A wire network of four cells at flux 3/10 per square

· · 1 2 ·
3 4 1 2 2
3 · · · ·

Equal digits mark the unit squares of one cell, and thin wires follow the cells' outlines. With f = 3/10 flux quanta per square, bound the lowest eigenvalue λ of (−i d/ds − a)², where a is the vector potential along a wire and junctions are Kirchhoff. In a superconductor, λ sets the Little–Parks shift of Tc.

Bounds are rounded outwards (lower ones down, upper ones up). Percentages come from the printed bounds.

From the picture's lower left corner, the junctions are at A(3, 3), B(1, 2), C(2, 2), D(1, 1), E(2, 1), F(3, 1). A ring of length P whose flux is δ from an integer costs at least (2πδ/P)². Share out each wire's kinetic energy among rings:

cells enclosed | wires | P | flux | level | share | share×level ≥
1 | AC AF CE EF | 6 | 3/5 | 4π²/225 | 1/4 | 0.0438
2 | AF AF′ | 8 | 9/10 | π²/1600 | 9/20 | 0.0027
3 | BD BD′ | 6 | 3/5 | 4π²/225 | 1/4 | 0.0438
4 | BC BD CE DE | 4 | 3/10 | 9π²/400 | 1/5 | 0.0444
1, 2 | AC AF′ CE EF | 10 | 3/2 | π²/100 | 11/20 | 0.0542
1, 3, 4 | AC AF BC BD′ DE EF | 12 | 3/2 | π²/144 | 1/5 | 0.0137

No wire's shares may exceed 1 in all, and each wire collects share×level from every ring through it. The phase θ is for later.

wire | cells beside it | ℓ | θ = 2πf∫x dy | share used | cost per probability
AC | 1 | 2 | −6π/5 | 1 | 0.0438 + 0.0542 + 0.0137 = 0.1117
AF | 1, 2 | 2 | −18π/5 | 9/10 | 0.0438 + 0.0027 + 0.0137 = 0.0602
AF′ | 2 | 6 | −27π/5 | 1 | 0.0027 + 0.0542 = 0.0569
BC | 4 | 1 | 0 | 2/5 | 0.0444 + 0.0137 = 0.0581
BD | 3, 4 | 1 | −3π/5 | 9/20 | 0.0438 + 0.0444 = 0.0882
BD′ | 3 | 5 | 3π/5 | 9/20 | 0.0438 + 0.0137 = 0.0575
CE | 1, 4 | 1 | −6π/5 | 1 | 0.0438 + 0.0444 + 0.0542 = 0.1424
DE | 4 | 1 | 0 | 2/5 | 0.0444 + 0.0137 = 0.0581
EF | 1 | 1 | 0 | 1 | 0.0438 + 0.0542 + 0.0137 = 0.1117

The cheapest wire bounds the whole, so λ ≥ 0.0569, set by AF′. From above, London's trial state has constant modulus. If its phase winds (1, 1, 1, 0) times around the cells, its loop currents 2πj obey Kirchhoff's equations, with lengths as resistances and winding − flux as the source:

6j₁ − 2j₂ − j₄ = 1 − 3/5
−2j₁ + 8j₂ = 1 − 9/10
6j₃ − j₄ = 1 − 3/5
−j₁ − j₃ + 4j₄ = −3/10

Thus j ≈ (0.0695021, 0.0298755, 0.0595436, −0.0427386), and Σj×(right side) ≈ 0.067427. Times 4π², over the total length 20, this gives λ ≤ 0.1331. The windings (0, 1, 1, 0) give the next-lowest value, 0.2355.

Solving on each wire gives an exact count. The levels below k² number Σ⌊kℓ/π⌋ plus the negative pivots of the Hermitian matrix with diagonal Σ cot kℓ and off-diagonals −Σexp(iθ)/sin kℓ.

Here every kℓ is below π, so only the pivots count.

k | pivots, A to F | count
0.2982 | 2.72, 6.59, 5.06, 5.14, 5.16, 0.0014 | 0
0.2983 | 2.72, 6.58, 5.05, 5.14, 5.16, −0.0021 | 1

The count gives 0.088923 ≤ λ ≤ 0.088983. The rings reach 64% of that upper bound, and London's exceeds it by 50%.

The three methods at this and other fields:

flux f | rings' bound, best shares | λ | London's bound | windings
1/12 | 0.0370 | 0.0548 to 0.0549 | 0.0561 | (0, 0, 0, 0)
1/6 | 0.0825 | 0.133 to 0.134 | 0.151 | (0, 1, 0, 0)
1/4 | 0.0625 | 0.117 to 0.118 | 0.200 | (0, 1, 1, 0)
3/10 | 0.0581 | 0.088923 to 0.088983 | 0.134 | (1, 1, 1, 0)
1/3 | 0.0302 | 0.0699 to 0.0700 | 0.102 | (1, 1, 1, 0)
5/12 | 0.0356 | 0.0782 to 0.0783 | 0.103 | (1, 1, 1, 0)
1/2 | 0.0903 | 0.141 to 0.142 | 0.191 | (1, 2, 1, 0)